Moment bounds for a linear bridge between formally t₂g³ and t₂g⁴ ions

The cluster has eight orbitals and 11 electrons, with model parameters in eV:
- ions A and B: orbitals xz, yz and xy at ε = −8.3, with xz raised by 0.3; U = 4, J = 0.6
- ligand L: orbitals x and y at ε = −6; U = 4, J = 1.2
Each atom has Σ εᵢnᵢ + U Σ nᵢ↑nᵢ↓, plus Kanamori's (U − 5J/2)nᵢnⱼ − 2J Sᵢ·Sⱼ + J(c†ᵢ↑c†ᵢ↓cⱼ↓cⱼ↑ + h.c.) for each pair of its orbitals. The hopping −t Σσ (c†ᵢσ cⱼσ + h.c.) has t = 0.4 for A(xz)–L(x), A(yz)–L(y), B(xz)–L(x) and B(yz)–L(y).

E(S) is this finite model's lowest energy with total spin S, measured from −46.7 eV, the rounded minimum without hopping. Do high-degree operators on single atoms or bilinears between atoms give the better lower bound?

Bounds are rounded outwards (lower ones down, upper ones up). Gaps and percentages come from the printed numbers, and those marked ≤ are rounded up.

Writing n(s) for n electrons with spin s, the interacting atoms have these lowest energies at and near their fillings:
- A and B: 2(0) at −13.2; 2(1) at −14.4; 3(1/2) at −16.271; 3(3/2) at −18; 4(0) at −15.639; 4(1) at −16.7; 5(1/2) at −13.2
- L: 2(0) at −9.2; 2(1) at −11.6; 3(1/2) at −12; 4(0) at −12

Without hopping, a lowest state has 3(3/2) on A, 4(0) on L and 4(1) on B, at −18 − 12 − 16.7. With it, numerical eigenvectors give E(1/2) ≤ −0.29675, E(3/2) ≤ −0.31150 and E(5/2) ≤ −0.33527. For certified lower bounds we minimize ⟨H⟩ over symmetric moments that make ⟨X†Y⟩ positive semidefinite for X and Y in one list for the whole cluster, in a state annihilated by Σnᵢ − 11, by the total Sᶻ − S and S⁺, and by operators that lead to an impossible sector. The list always has 1, c, c† and the bilinears within each atom.

One route adds the bilinears between atoms, which gives the D, Q and G conditions. The other makes each interacting atom's density matrix positive, and adds the spin-½ parts of its cubic operators c†cc and quintic ones c†c†ccc, with adjoints, in which just one orbital, a hopping one, appears an odd number of times. For example, with A's orbitals numbered in order, the commutator of c₁↑ with that atom's energy is −8c₁↑ + 4n₁↓c₁↑ + 2.2n₂↑c₁↑ + 2.8n₂↓c₁↑ − 0.6S⁻₂c₁↓ + 0.6c†₁↓c₂↓c₂↑ + 2.2n₃↑c₁↑ + 2.8n₃↓c₁↑ − 0.6S⁻₃c₁↓ + 0.6c†₁↓c₃↓c₃↑. Spin dressing adds Sᶻc↑ + S⁻c↓, with an ion's spin and another atom's hopping electron.

constraints | moments for each S | seconds | E(1/2) ≥ | E(3/2) ≥ | E(5/2) ≥ | gap/|E(5/2)|
atomic density matrices | 213, 213, 213 | 0.5 | −0.847 | −0.636 | −0.3915 | 17%
those + cubic | 509, 509, 509 | 2.3 | −0.475 | −0.450 | −0.3387 | 1.0%
those + cubic + quintic | 2689, 2689, 2689 | 349 | −0.423 | −0.3982 | −0.3386 | 0.99%
DQG | 366, 366, 366 | 1.8 | −0.769 | −0.764 | −0.33529 | ≤0.01%
DQG + atomic density matrices | 431, 431, 431 | 4.2 | −0.416 | −0.3971 | −0.33529 | ≤0.01%
both routes | 2835, 2835, 2835 | 339 | −0.3780 | −0.3593 | −0.33528 | ≤0.01%
both + spin dressing | 3242, 3242, 3242 | 270 | −0.3348 | −0.3324 | −0.33528 | ≤0.01%

For the sextet, which hopping takes down to −0.335 eV, DQG ends within 0.02 meV, while the atomic route leaves 3.33 meV. The trial states put the quartet 23.77 meV above the sextet, and the table proves at least 2.87 meV. These are some uncertified optimal moments for S = 5/2, each rounded on its own, where a hop is Σσ (c†c + h.c.).

mean of | first row | with cubic | DQG | last row | trial state, symmetrized
electrons in A(xz) | 1.046 | 1.034 | 1.026 | 1.026 | 1.026
electrons in A(yz) | 1.273 | 1.460 | 1.557 | 1.557 | 1.557
electrons in A(xy) | 1.288 | 1.091 | 1.000 | 1.000 | 1.000
electrons in L(x) | 1.908 | 1.947 | 1.948 | 1.948 | 1.948
electrons in L(y) | 1.877 | 1.885 | 1.885 | 1.885 | 1.885
spin squared on A | 2.687 | 2.731 | 2.732 | 2.732 | 2.732
hop A(xz)–L(x) | 0.408 | 0.302 | 0.293 | 0.293 | 0.293
hop A(yz)–L(y) | 0.464 | 0.450 | 0.448 | 0.448 | 0.448
spin product of A and B | 1.393 | 1.414 | 1.415 | 1.415 | 1.415

Scaling every hopping changes the comparison as follows.

S | factor | E(S) ≤ | with cubic | gap | DQG | gap
1/2 | 0.25 | −0.0193 | −0.0317 | 64% | −0.564 | 2822%
1/2 | 0.5 | −0.0767 | −0.1253 | 63% | −0.605 | 689%
1/2 | 2 | −1.0824 | −1.597 | 48% | −1.427 | 32%
1/2 | 4 | −3.6352 | −4.400 | 21% | −3.862 | 6.2%
3/2 | 0.25 | −0.0215 | −0.0306 | 42% | −0.564 | 2523%
3/2 | 0.5 | −0.0840 | −0.1204 | 43% | −0.605 | 620%
3/2 | 2 | −1.0407 | −1.459 | 40% | −1.375 | 32%
3/2 | 4 | −3.2483 | −3.968 | 22% | −3.420 | 5.3%
5/2 | 0.25 | −0.023982 | −0.024057 | 0.31% | −0.023983 | ≤0.01%
5/2 | 0.5 | −0.092856 | −0.09338 | 0.56% | −0.092858 | ≤0.01%
5/2 | 2 | −1.06191 | −1.0829 | 2.0% | −1.06200 | ≤0.01%
5/2 | 4 | −2.91308 | −3.0001 | 3.0% | −2.91319 | ≤0.01%